Quantum Max Cut on a graph with 5 vertices and 5 edges

On 5 qubits, hᵢⱼ = (1 − SWAPᵢⱼ)/2 projects on a singlet. Bound the top eigenvalue λ of Σ hᵢⱼ over the 5 edges 1–2, 2–3, 2–4, 2–5, 4–5.

Bounds are rounded outwards (lower ones down, upper ones up). Percentages come from the printed bounds, and the share of λ that the matching achieves is rounded down.

Any state's score bounds λ from below. A maximum cut, {1,3,4,5} | {2}, misses 4–5, and scores 4/2 as a product state. Singlets on the matching 1–2, 4–5 leave 1/4 on the other edges, and score 2 + 3/4 = 2.75.

From above, a star of d edges has Σh ≤ (d+1)/2, so the positive parts of 2⟨h⟩ − 1 form a fractional matching. Its dual, yᵢ + yⱼ ≥ 1 with y = 1 on {2,4} (0 elsewhere), gives λ ≤ (5 + 2)/2 = 3.5.

Squares of Hermitian operators are nonnegative, and expand by h² = h and {hᵢⱼ, hᵢₖ} = (hᵢⱼ + hᵢₖ − hⱼₖ)/2.
  (3 − 2(h₁₂ + h₂₃))² = 9 − 6(h₁₂ + h₂₃) − 2h₁₃, weight 1
  (3 − 2(h₂₄ + h₂₅ + h₄₅))² = 9 − 6(h₂₄ + h₂₅ + h₄₅), weight 1
The weighted sum is ≥ 0, with constant 9 + 9 = 18. Dropping non-edges, each coefficient of −h should reach 6:
  1–2, 2–3: 6
  2–4, 2–5: 6
  4–5: 6
So λ ≤ 18/6 = 3.

An eigenstate of total spin 1/2 attains this, so λ = 3 exactly, and the stars are 17% off. At level k of a hierarchy, a semidefinite program finds the best sum of squares of degree-k polynomials in Paulis or swaps:
  Pauli level 1 (5 moments): λ ≤ 3.8751, 29% off
  swap level 1 (11 moments): λ ≤ 3.00001, <0.001% off

Total spin 5/2 scores 0. For each lower total spin S, the top eigenvalue, and its bound from swap level 1 with ⟨hS²⟩ = S(S+1)⟨h⟩ imposed:
  S = 3/2, irrep [4,1], dimension 5 − 1 = 4: 2.5; bound 2.501
  S = 1/2, irrep [3,2], dimension 10 − 5 = 5: 3; bound 3.001
Only S = 1/2 has a bound reaching λ.

By the printed squares alone, the matching achieves 2.75/3 ≥ 91.6% of λ.